Interstitial ordering on the pyrochlore lattice, with V₁, V₂, V₃′ and W

The infinite pyrochlore lattice has sites (0,0,0), (1,1,0), (1,0,1), (0,1,1), repeated with periods (2,2,0), (2,0,2) and (0,2,2), with metric R² = x² + y² + z². Each site has an occupation n = 0 or 1, and H = Σ V nᵢnⱼ + Σ W nᵢnⱼnₖ, counting each pair once, with couplings labelled by symmetry class. The particles model guest atoms in the octahedral sites of a spinel framework, ignoring any lower symmetry of the host. W acts on every image of the straight row (0,0,0), (1,1,0), (2,2,0) (3 per site).

class | R² | example | pairs per site
1 | 2 | (0,0,0) to (1,1,0) | 3
2 | 6 | (0,0,0) to (2,−1,1) | 6
3′ | 8 | (0,0,0) to (2,2,0), a site at its midpoint | 3

Bound the least energy per site E₀ at each filling θ from 0 to 1/2, for (V₁, V₂, V₃′, W) = (5, 4, 1, −1) and (20, −7, 1, 4).

With spatial averages θ = ⟨n⟩, P = ⟨nᵢnⱼ⟩ and T = ⟨nᵢnⱼnₖ⟩, the energy per site is E = 3V₁P₁ + 6V₂P₂ + 3V₃′P₃′ + 3WT. An inequality that holds in every state of a small cluster can be averaged over all the cluster's symmetry images. That makes it a linear constraint on these moments in any configuration, periodic or not. Below, a, b, c, … are the values on a cluster's sites, in order, and brackets give the classes of their pairs. Coexisting domains of two structures attain the chord between their points (θ, E). Kanamori's method proves a chord to be E₀ by writing E minus the chord as a sum of nonnegative terms.

For (5, 4, 1, −1), E = 15P₁ + 24P₂ + 3P₃′ − 3T. A search of periodic cells suggests these structures, with moments (θ, P₁, P₂, P₃′, T):
I: the empty lattice; (0, 0, 0, 0, 0); E = 0
II: particles only where x + y − z ≡ 2 mod 8 (8-site cell); (1/8, 0, 0, 0, 0); E = 0
III: particles only at (0,0,0), (3,3,0), (0,5,1), (0,3,3), (0,1,5), with periods (2,0,2), (2,6,−4), (−2,6,4) (36-site cell); (5/36, 0, 0, 1/108, 0); E = 1/36
IV: particles only where 3y + z ≡ 1 mod 6 (12-site cell); (1/6, 0, 0, 1/18, 0); E = 1/6
V: particles only where x + y + z ≡ 0 mod 4 (4-site cell); (1/4, 0, 0, 1/4, 0); E = 3/4
VI: particles only where z ≡ 0 mod 3 (12-site cell); (1/3, 1/9, 0, 1/9, 1/9); E = 5/3
VII: particles only where z ≡ 0 mod 2 (4-site cell); (1/2, 1/6, 1/6, 1/2, 1/6); E = 15/2

On the straight row a (0,0,0), b (1,1,0), c (2,2,0) [ab, bc in class 1; abc in T], ⟨ab(1−c) + bc(1−a)⟩ = 2P₁ − 2T, so L₁ = P₁ − T ≥ 0.
Chord I–II is exact, as E = 3L₁ + 12P₁ + 24P₂ + 3P₃′ ≥ 0.
On the 7-site cluster a (2,1,−1), b (1,2,−1), c (0,0,0), d (1,1,0), e (2,2,0), f (1,0,1), g (0,1,1) [ab, ad, ae, bd, be, cd, cf, cg, de, df, dg, fg in class 1; ac, af, bc, bg, ef, eg in 2; ag, bf, ce in 3′], the integer N = a+b+c+d+e+f+g has ⟨N⟩ = 7θ and ⟨N²⟩ = 7θ + 24P₁ + 12P₂ + 6P₃′, so (N−1)(N−2) ≥ 0 gives L₂ = 1 − 7θ + 12P₁ + 6P₂ + 3P₃′ ≥ 0.
Chord II–III is not proved: E − (2θ − 2/7) = 3L₁ + (2/7)L₂ + (60/7)P₁ + (156/7)P₂ + (15/7)P₃′ ≥ 0 falls 1/28 short.
Chord III–IV is not proved: E − (5θ − 5/7) = 3L₁ + (5/7)L₂ + (24/7)P₁ + (138/7)P₂ + (6/7)P₃′ ≥ 0 falls 1/21 short, at moments (1/7, 0, 0, 0, 0) for which no structure was found.
Chord IV–V is exact, as E − (7θ − 1) = 3L₁ + L₂ + 18P₂ ≥ 0.
On a (3,0,−1), b (0,0,0), c (1,1,0), d (2,2,0), e (2,−1,1), add these lines, whose means follow the arrows:
  −(a + c + e) → −3θ
  ac + ad + ae + be + ce → 5P₂
  −bd → −P₃′
  bcd → T
Over 2⁵ states the least sum is −1, so L₃ = 1 − 3θ + 5P₂ − P₃′ + T ≥ 0.
On a (2,1,−1), b (0,0,0), c (1,1,0), d (2,2,0), e (1,0,1), f (0,1,1), add:
  −(a + b + c + d + e + f) → −6θ
  ac + ad + bc + be + bf + cd + ce + cf + ef → 9P₁
  ab + ae + de + df → 4P₂
  af + bd → 2P₃′
  −(acf + bcd) → −2T
Over 2⁶ states the least sum is −1, so L₄ = 1 − 6θ + 9P₁ + 4P₂ + 2P₃′ − 2T ≥ 0.
Chord V–VI is exact, as E − (11θ − 2) = (1/3)L₃ + (5/3)L₄ + (47/3)P₂ ≥ 0.
On (2,2,0), (1,0,1), (3,1,2) [all pairs in class 2], (a+b+c−1)(a+b+c−2) ≥ 0 gives L₅ = 1 − 3θ + 3P₂ ≥ 0.
On the sites of L₂, N = a+b+c+d+e+f+g has ⟨N⟩ = 7θ and ⟨N²⟩ = 7θ + 24P₁ + 12P₂ + 6P₃′, so (N−2)(N−3) ≥ 0 gives L₆ = 3 − 14θ + 12P₁ + 6P₂ + 3P₃′ ≥ 0.
On a (2,1,−1), b (1,2,−1), c (0,0,0), d (1,1,0), e (2,2,0), f (1,0,1), g (0,1,1), k (3,2,1), l (2,0,2), add:
  −(k + l) − 2(a + b + c + g) − 3(d + e + f) → −19θ
  2(be + cf) + ad + ae + bd + cd + de + df + dg + ek + fg + fl → 14P₁
  2ef + ac + af + ak + bc + bg + dk + dl + eg + gl + kl → 12P₂
  bf + ce → 2P₃′
  −2(bek + cfl) → −4T
Over 2⁹ states the least sum is −5, so L₇ = 5 − 19θ + 14P₁ + 12P₂ + 2P₃′ − 4T ≥ 0.
On a (0,−2,−2), b (−2,0,−2), c (0,−1,−1), d (−1,0,−1), e (−2,−2,0), f (−1,−1,0), g (0,0,0), k (1,1,0), l (2,2,0), m (1,0,1), o (0,1,1), p (2,0,2), r (0,2,2), add:
  −2(a + b + e + l + p + r) − 12(c + d + f + g + k + m + o) → −96θ
  6(cd + cf + cg + df + dg + fg + gk + gm + go + km + ko + mo) + 2(ac + bd + ef + kl + mp + or) → 84P₁
  3(ck + cm + dk + do + fm + fo) + 2(ad + af + bc + bf + ce + de + kp + kr + lm + lo + mr + op) → 42P₂
  3(co + dm + fk) → 9P₃′
  −3(cgo + dgm + fgk) → −9T
Over 2¹³ states the least sum is −24, so L₈ = 8 − 32θ + 28P₁ + 14P₂ + 3P₃′ − 3T ≥ 0.
On a cluster of 10 sites, optimized weights (not listed), checked on all 2¹⁰ states, give L₉ = 33 − 128θ + 101P₁ + 47P₂ + 23P₃′ − 24T ≥ 0.
Chord VI–VII is not proved: E − (35θ − 42441/4169) = (22665/4169)L₅ + (425/4169)L₆ + (438/4169)L₇ + (393/4169)L₈ + (399/4169)L₉ ≥ 0 falls 751/4169 short, at moments (1733/4169, 1690/12507, 1030/12507, 2935/12507, 1411/12507) for which no structure was found.

So at chemical potential μ the ground state has θ = 1/4 for 7 < μ < 11. This leaves out the structures next to an unproved chord. A linear program at fixed θ also bounds E₀, starting from the range that the one-site moment leaves each term alone (Fréchet's inequalities). The table gives its bound at the θ of II, III, IV, V, VI and VII as larger clusters are admitted, and the worst gap there, relative to the 26/9 by which VI beats a random arrangement with the same θ, which has E = 41/9.

θ | 1/8 | 5/36 | 1/6 | 1/4 | 1/3 | 1/2 | gap
each term alone (Fréchet) | −3/8 | −5/12 | −1/2 | −3/4 | −1 | −3/2 | 312%
plus L on ≤ 3 sites | 0 | 0 | 0 | 0 | 0 | 4 | 121%
plus L on ≤ 5 sites | 0 | 0 | 0 | 0 | 0 | 4 | 121%
plus L on ≤ 6 sites | 0 | 0 | 0 | 3/4 | 5/3 | 55/9 | 48%
plus L on ≤ 7 sites | 0 | 0 | 1/6 | 3/4 | 5/3 | 7 | 17%
plus L on ≤ 9 sites | 0 | 0 | 1/6 | 3/4 | 5/3 | 7 | 17%
plus L on ≤ 10 sites | 0 | 0 | 1/6 | 3/4 | 5/3 | 307/42 | 6.6%
plus L on ≤ 13 sites | 0 | 0 | 1/6 | 3/4 | 5/3 | 5251/714 | 5.0%

For (20, −7, 1, 4), E = 60P₁ − 42P₂ + 3P₃′ + 12T. The candidates are:
I: θ = 0, E = 0
VIII: particles only at (0,0,0), (2,3,1), (3,1,2), (1,2,3), with periods (4,0,0), (0,4,0), (0,0,4) (16-site cell); (1/4, 0, 1/8, 0, 0); E = −21/4
IX: particles only where 2x + y ≡ 0, 1 mod 4 (8-site cell); (1/2, 1/6, 1/3, 1/6, 0); E = −7/2

On (0,0,0), (1,1,0), (2,−1,1) [ab in 1; ac, bc in 2], (a+b−c)(a+b−c−1) ≥ 0 gives L₁₀ = θ + P₁ − 2P₂ ≥ 0.
Chord I–VIII is exact, as E + 21θ = 21L₁₀ + 39P₁ + 3P₃′ + 12T ≥ 0.
On the regular tetrahedron a (0,0,0), b (1,1,0), c (1,0,1), d (0,1,1) [all pairs in class 1], N = a+b+c+d has ⟨N⟩ = 4θ and ⟨N²⟩ = 4θ + 12P₁, so (N−1)(N−2) ≥ 0 gives L₁₁ = 1 − 4θ + 6P₁ ≥ 0.
On a (1,2,−1), b (0,0,0), c (1,1,0), d (2,2,0), e (3,3,0), f (1,0,1), g (0,1,1), k (3,2,1), l (2,3,1), m (1,−1,2), o (2,0,2), p (3,1,2), r (4,2,2), s (3,0,3), t (2,1,3), add:
  4(a + m + r) + c + d + f + k + o + p → 18θ
  2(bg + el + st) + cg + dl + fg + kl + ot + pt → 12P₁
  −(ck + cl + co + df + dg + dp + fp + ft + go + ko + kt + lp) − 2(ab + ae + ag + al + bm + er + gm + lr + ms + mt + rs + rt) → −36P₂
  bd + bo + ce + ep + fs + ks → 6P₃′
  bl + bt + eg + et + gs + ls − (bk + bp + cs + ds + ef + eo) → 0, in a further class 5, with R² = 14
Over 2¹⁵ states the least sum is 0, so L₁₂ = 3θ + 2P₁ − 6P₂ + P₃′ ≥ 0.
Chord VIII–IX is exact, as E − (7θ − 7) = 12L₁₀ + 7L₁₁ + 3L₁₂ + 12T ≥ 0.
So θ = 1/4 for −21 < μ < 7. At θ = 1/2 the linear program's bound, with Fréchet's inequalities always kept, drops from −7/2 to −29/6 without L₁₀, −198/35 without L₁₁ and −4 without L₁₂. No other single L matters there.

The searches whose results were kept took 2 s.